Moment bounds for a ligand-centred triangle of ions of spin 3/2, 1/2 and 1/2, with a hole

The cluster has seven orbitals and eight electrons, with model parameters in eV:
- ion A: orbitals d₁, d₂ and d₃ at ε = −5.8; U = 4, J = 0.8
- ions B and C: orbital d₁ at ε = −1; U = 4
- ligand L: orbitals x and y at ε = 0; no interaction
Each atom has Σ εᵢnᵢ + U Σ nᵢ↑nᵢ↓, plus Kanamori's (U − 5J/2)nᵢnⱼ − 2J Sᵢ·Sⱼ + J(c†ᵢ↑c†ᵢ↓cⱼ↓cⱼ↑ + h.c.) for each pair of its orbitals. The hopping −t Σσ (c†ᵢσ cⱼσ + h.c.) has t = 0.8 for A(d₁)–L(x); t = −0.4 for B(d₁)–L(x) and C(d₁)–L(x); t = 0.69 for B(d₁)–L(y); t = −0.69 for C(d₁)–L(y).

E(S) is this finite model's lowest energy with total spin S, measured from −14.6 eV, the rounded minimum without hopping. Do high-degree operators on single atoms or bilinears between atoms give the better lower bound?

Bounds are rounded outwards (lower ones down, upper ones up). Gaps and percentages come from the printed numbers, and those marked ≤ are rounded up.

Writing n(s) for n electrons with spin s, the interacting atoms have these lowest energies at and near their fillings:
- A: 2(0) at −8.4; 2(1) at −10; 3(1/2) at −10.2; 3(3/2) at −12.6; 4(0) at −8; 4(1) at −9.6
- B and C: 0(0) at 0; 1(1/2) at −1; 2(0) at 2

Without hopping, a lowest state has 3(3/2) on A, 1(1/2) on B, 1(1/2) on C and 3(1/2) on L, at −12.6 − 1 − 1. With it, numerical eigenvectors give E(0) ≤ −0.8635, E(1) ≤ −1.5527, E(2) ≤ −1.4579 and E(3) ≤ −0.2916. For certified lower bounds we minimize ⟨H⟩ over symmetric moments that make ⟨X†Y⟩ positive semidefinite for X and Y in one list for the whole cluster, in a state annihilated by Σnᵢ − 8, by the total Sᶻ − S and S⁺, and by operators that lead to an impossible sector. The list always has 1, c, c† and the bilinears within each atom.

One route adds the bilinears between atoms, which gives the D, Q and G conditions. The other makes each interacting atom's density matrix positive, and adds the spin-½ parts of its cubic operators c†cc and quintic ones c†c†ccc, with adjoints, in which just one orbital, a hopping one, appears an odd number of times. For example, with A's orbitals numbered in order, the commutator of c₁↑ with that atom's energy is −5.8c₁↑ + 4n₁↓c₁↑ + 1.6n₂↑c₁↑ + 2.4n₂↓c₁↑ − 0.8S⁻₂c₁↓ + 0.8c†₁↓c₂↓c₂↑ + 1.6n₃↑c₁↑ + 2.4n₃↓c₁↑ − 0.8S⁻₃c₁↓ + 0.8c†₁↓c₃↓c₃↑. Spin dressing adds Sᶻc↑ + S⁻c↓, with an ion's spin and another atom's hopping electron.

constraints | moments for each S | seconds | E(0) ≥ | E(1) ≥ | E(2) ≥ | gap/|E(1)|
atomic density matrices | 103, 207, 207 | 0.3 | −3.388 | −3.162 | −2.600 | 104%
those + cubic | 136, 273, 273 | 0.8 | −1.947 | −1.920 | −1.628 | 24%
those + cubic + quintic | 196, 393, 393 | 1.5 | −1.944 | −1.917 | −1.628 | 23%
DQG | 240, 583, 583 | 1.7 | −0.9167 | −1.5708 | −1.4580 | 1.2%
DQG + atomic density matrices | 259, 621, 621 | 3.4 | −0.9162 | −1.5708 | −1.4580 | 1.2%
both routes | 328, 759, 759 | 4.5 | −0.8848 | −1.5683 | −1.4580 | 1.0%
both + spin dressing | 547, 1241, 1241 | 14 | −0.8678 | −1.5602 | −1.4580 | 0.48%

For the triplet, which hopping takes down to −1.55 eV, the atomic route leaves 20 times the gap that DQG does. The trial states put the quintet 94.8 meV above the triplet, and the table proves at least 94.7 meV. These are some uncertified optimal moments for S = 1, each rounded on its own, where a hop is Σσ (c†c + h.c.).

mean of | first row | with cubic | DQG | last row | trial state, symmetrized
electrons in A(d₁) | 1.000 | 1.067 | 1.053 | 1.054 | 1.054
electrons in A(d₂) | 1.000 | 1.000 | 1.000 | 1.000 | 1.000
electrons in B(d₁) | 1.000 | 0.971 | 0.949 | 0.947 | 0.946
electrons in C(d₁) | 1.000 | 0.971 | 0.949 | 0.947 | 0.946
electrons in L(x) | 1.552 | 1.640 | 1.692 | 1.706 | 1.701
electrons in L(y) | 1.448 | 1.350 | 1.357 | 1.346 | 1.353
spin squared on A | 3.682 | 3.598 | 3.593 | 3.597 | 3.599
spin squared on B | 0.750 | 0.634 | 0.617 | 0.615 | 0.615
spin squared on C | 0.750 | 0.634 | 0.617 | 0.615 | 0.615
hop A(d₁)–L(x) | 1.240 | 0.839 | 0.681 | 0.656 | 0.655
hop B(d₁)–L(x) | −0.599 | −0.573 | −0.489 | −0.485 | −0.498
hop B(d₁)–L(y) | 1.264 | 1.155 | 1.081 | 1.091 | 1.080
hop C(d₁)–L(x) | −0.599 | −0.573 | −0.489 | −0.485 | −0.498
spin product of A and B | −0.563 | −0.550 | −0.543 | −0.568 | −0.557

Scaling every hopping changes the comparison as follows.

S | factor | E(S) ≤ | with cubic | gap | DQG | gap
0 | 0.25 | −0.0578 | −0.203 | 251% | −0.0640 | 11%
0 | 0.5 | −0.2279 | −0.678 | 197% | −0.2495 | 9.5%
0 | 2 | −2.9299 | −4.959 | 69% | −3.040 | 3.8%
0 | 4 | −9.8612 | −11.877 | 20% | −9.9562 | 0.96%
1 | 0.25 | −0.1458 | −0.2011 | 38% | −0.1495 | 2.5%
1 | 0.5 | −0.5043 | −0.671 | 33% | −0.5131 | 1.7%
1 | 2 | −4.4068 | −4.903 | 11% | −4.4279 | 0.48%
1 | 4 | −11.4776 | −11.792 | 2.7% | −11.4880 | 0.091%
2 | 0.25 | −0.14093 | −0.1917 | 36% | −0.14094 | ≤0.01%
2 | 0.5 | −0.48441 | −0.600 | 24% | −0.48442 | ≤0.01%
2 | 2 | −3.89179 | −4.085 | 5.0% | −3.89181 | ≤0.01%
2 | 4 | −9.37763 | −9.535 | 1.7% | −9.37765 | ≤0.01%